The fourth [3,1]S° level of four electrons on a many-valley donor of charge 4, by projecting the repulsion

In an isotropic effective-mass model, four electrons with spin and valley labels are bound to a fixed charge Z = 4. In the continuum and in effective hartree, H = Σᵢ(pᵢ²/2 − 4/rᵢ) + Σᵢ<ⱼ 1/rᵢⱼ. The sector [3,1]S° has an orbital function of Young symmetry [3,1] (three electrons can share an orbital, but not four), L = 0 and odd parity, with multiplets at E₁ ≤ E₂ ≤ …. Enclose E₄.

Bounds and ranges are rounded outwards (lower ends down, upper ends up), with levels without repulsion and the blocks' levels rounded down. The shares kept and each step's gap come from the printed numbers.

Without repulsion the orbitals lie at −8/n², and [3,1]S° begins with 1s2p²3p at −12.889; 1s2p²4p at −12.5; 1s2p²5p at −12.32; 1s2p²6p at −12.223; 1s2p²7p at −12.164. So E₄ ≥ −12.223. As Z → ∞ the fourth level becomes 1s2p²6p. The hydrogenic Slater integrals of 1s2p²6p, in units of Z, are F⁰ = 59/243, G¹ = 112/2187 for 1s2p; F⁰ = 0.02748, G¹ = 0.001599 for 1s6p; F⁰ = 93/512, F² = 45/512 for 2p²; F⁰ = 0.02576, F² = 0.002683, G⁰ = 7.900×10⁻⁴, G² = 0.001062 for 2p6p.

For a projector P on pair functions, Cauchy–Schwarz gives 1/r₁₂ ≥ P(P r₁₂ P)⁻¹P (Bazley). With a single function this replaces ⟨1/r₁₂⟩ by 1/⟨r₁₂⟩. At Z = 4 the six pairs of 1s2p²6p [3,1]S° are:
pair | number | ⟨1/r₁₂⟩ | ⟨r₁₂⟩ | share kept
1s2p [1,1]P° | 1/2 | F⁰ − G¹/3 = 0.9029 | 1.345 | 82%
1s2p [2]P° | 3/2 | F⁰ + G¹/3 = 1.039 | 1.277 | 75%
1s6p [2]P° | 1 | F⁰ + G¹/3 = 0.1121 | 13.26 | 67%
2p² [1,1]Pᵉ | 1 | F⁰ − F²/5 = 0.6563 | 1.805 | 84%
2p6p [1,1]Pᵉ | 1/2 | F⁰ − F²/5 + G⁰ − G²/5 = 0.1032 | 13.33 | 73%
2p6p [2]Pᵉ | 3/2 | F⁰ − F²/5 − G⁰ + G²/5 = 0.09858 | 13.33 | 76%
Summed over pairs, that keeps 2.33 of a repulsion of 2.98.

Let P cover all pairs from 1s, 2p–6p, so that an electron outside this set feels no repulsion. Lower all omitted orbitals of each l to the first of them, written for instance ≥3d (Fox). This comparison Hamiltonian splits into blocks. The inner block, with all four in the set, has 50 states, starting at −10.020, −9.963, −9.885 and −9.617. The others have infinitely degenerate levels. Here are the lowest few, one for each symmetry of the core, which is named by its largest component:
1s2p [1,1]P° + ≥3d, ≥3d: −9.234 − 8/9 − 8/9 ≥ −11.012
1s2p [2]P° + ≥3d, ≥3d: −9.189 − 8/9 − 8/9 ≥ −10.967
1s + ≥3d, ≥3d, ≥4f: −8.000 − 8/9 − 8/9 − 8/16 ≥ −10.278
1s2p² [2,1]Pᵉ + ≥7p: −9.921 − 8/49 ≥ −10.085
The first undercuts −9.617, so E₄ ≥ −11.012.

Next we add hydrogenic shells or compact orbitals r^(l+j) exp(−3.2r), j = 0, 1, …, whose one-electron levels are also replaced by lower bounds. Compact (1,1) means one s and one p in all. At each step E₄ lies above the lesser of the two block columns, and below full CI in the same orbitals, all verified in interval arithmetic. Gaps are relative to 2.407, the best CI energy's rise above −12.223, and times leave out the integrals and the other moves.
step | added | states | inner block's fourth level | lowest other block | CI | gap | seconds | other moves tried, and their gaps
1 | 1s, 2p–6p | 50 | −9.617 | [1,1]P° + ≥3d, ≥3d at −11.012 | −9.484 | 63% | 0.2 | –
2 | 7p–8p, 3d–4d, 4f | 1320 | −9.901 | [2,1]Pᵉ + ≥9p at −10.006 | −9.755 | 10% | 1.2 | –
3 | 9p–10p | 2509 | −9.923 | [2,1]Pᵉ + ≥11p at −9.974 | −9.787 | 7.8% | 1.4 | compact (1,1): 7.9%
4 | compact (1,1) | 3830 | −9.881 | [2,1]Pᵉ + ≥11p at −9.932 | −9.805 | 5.3% | 1.5 | 11p–12p: 6.9%
5 | compact (2,2,1) | 7950 | −9.838 | [2,1]Pᵉ + ≥11p at −9.889 | −9.812 | 3.2% | 3.2 | 11p–12p: 4.4%
6 | 11p–12p | 12381 | −9.839 | [2,1]Pᵉ + ≥13p at −9.870 | −9.814 | 2.3% | 4.8 | –
7 | compact (3,3,2,1) | 24984 | −9.830 | [2,1]Pᵉ + ≥13p at −9.861 | −9.815 | 1.9% | 13 | –
8 | compact (5,4,3,2) | 47979 | −9.827 | [2,1]Pᵉ + ≥13p at −9.857 | −9.816 | 1.7% | 22 | –
Step 2 moves the limiting block's ≥3d to ≥5d for two electrons, worth 8(1/9 − 1/25 + 1/9 − 1/25) = 1.14, and the bound, now set by [2,1]Pᵉ + ≥9p, gains 1.006. Step 3 moves the limiting block's ≥9p to ≥11p, worth 8(1/81 − 1/121) = 0.0326, and the bound, now set by [2,1]Pᵉ + ≥11p, gains 0.032. The block [2,1]Pᵉ + ≥13p still limits the last step. Shells beyond n = 12 weren't tried. Thus −9.857 ≤ E₄ ≤ −9.816, from step 8.

These diagnostics are uncertified, and use unrounded values. The last CI state's repulsion of 1.84 comes mainly from the pair symmetries below. The fourth column is the share that the projection misses in each step's own CI state, or a dash if that has no such pairs. The last is how far the fourth inner level, whichever state that then is, falls if this symmetry's repulsion is dropped.
symmetry | pairs | repulsion | missed at steps 1–8 | fall
[2]P° | 2.49 | 1.01 | 7.5%, 7.1%, 7.1%, 3.4%, 1.4%, 1.4%, 0.97%, 0.73% | 1.23
[1,1]Pᵉ | 1.49 | 0.429 | 4.1%, 2.4%, 2.3%, 2.3%, 1.0%, 1.0%, 0.35%, 0.26% | 0.474
[1,1]P° | 0.50 | 0.344 | 7.2%, 6.5%, 6.5%, 2.1%, 0.62%, 0.62%, 0.33%, 0.21% | 0.628
[2]Pᵉ | 1.50 | 0.0487 | 2.4%, 2.0%, 0.76%, 0.62%, 0.52%, 0.28%, 0.22%, 0.19% | 0.114
[2]D | 0.01 | 0.00299 | –, 14%, 14%, 14%, 3.5%, 3.5%, 0.93%, 0.65% | 0.0160
In all 0.0093 is missed, 79% of it in [2]P° pairs, against a last gap of 0.041 that includes a drop of 0.030 to the block [2,1]Pᵉ + ≥13p. Traces aside, the CI state (in brackets, the inner block's) has 1.000 (1.000) s, 2.993 (2.994) p and 0.007 (0.007) d electrons, and in unscreened orbitals it includes 27% (27%) 1s2p²10p, 14% (15%) 1s2p²9p, 13% (13%) 1s2p3p10p and 11% (10%) 1s2p²11p.

Only a core of unnatural parity couples with a free electron to S°. The [3,1]S° continuum starts at the lowest [2,1]Pᵉ level of three electrons, which a separate calculation puts in [−9.800, −9.799]. So E₄ is bound by 0.016 to 0.058. Step 8's other eigenvalues put E₁ in [−9.902, −9.891], E₂ in [−9.857, −9.843] and E₃ in [−9.857, −9.825]. With the inner block's next level in place of its fourth, the best step gives only E₅ ≥ −9.857, which proves no gap above E₄.

Beyond first order, Δ = E₄ + (55/72)Z² − 0.74460Z lies in [−0.614, −0.572]. Projection and CI at other charges give:
Z = 6 (1s, 2p–10p, 3d + 25 compact): E₄ in [−23.634, −23.606], Δ in [−0.602, −0.573]
Z = 10 (1s, 2p–8p, 3d + 25 compact): E₄ in [−69.560, −69.518], Δ in [−0.618, −0.575]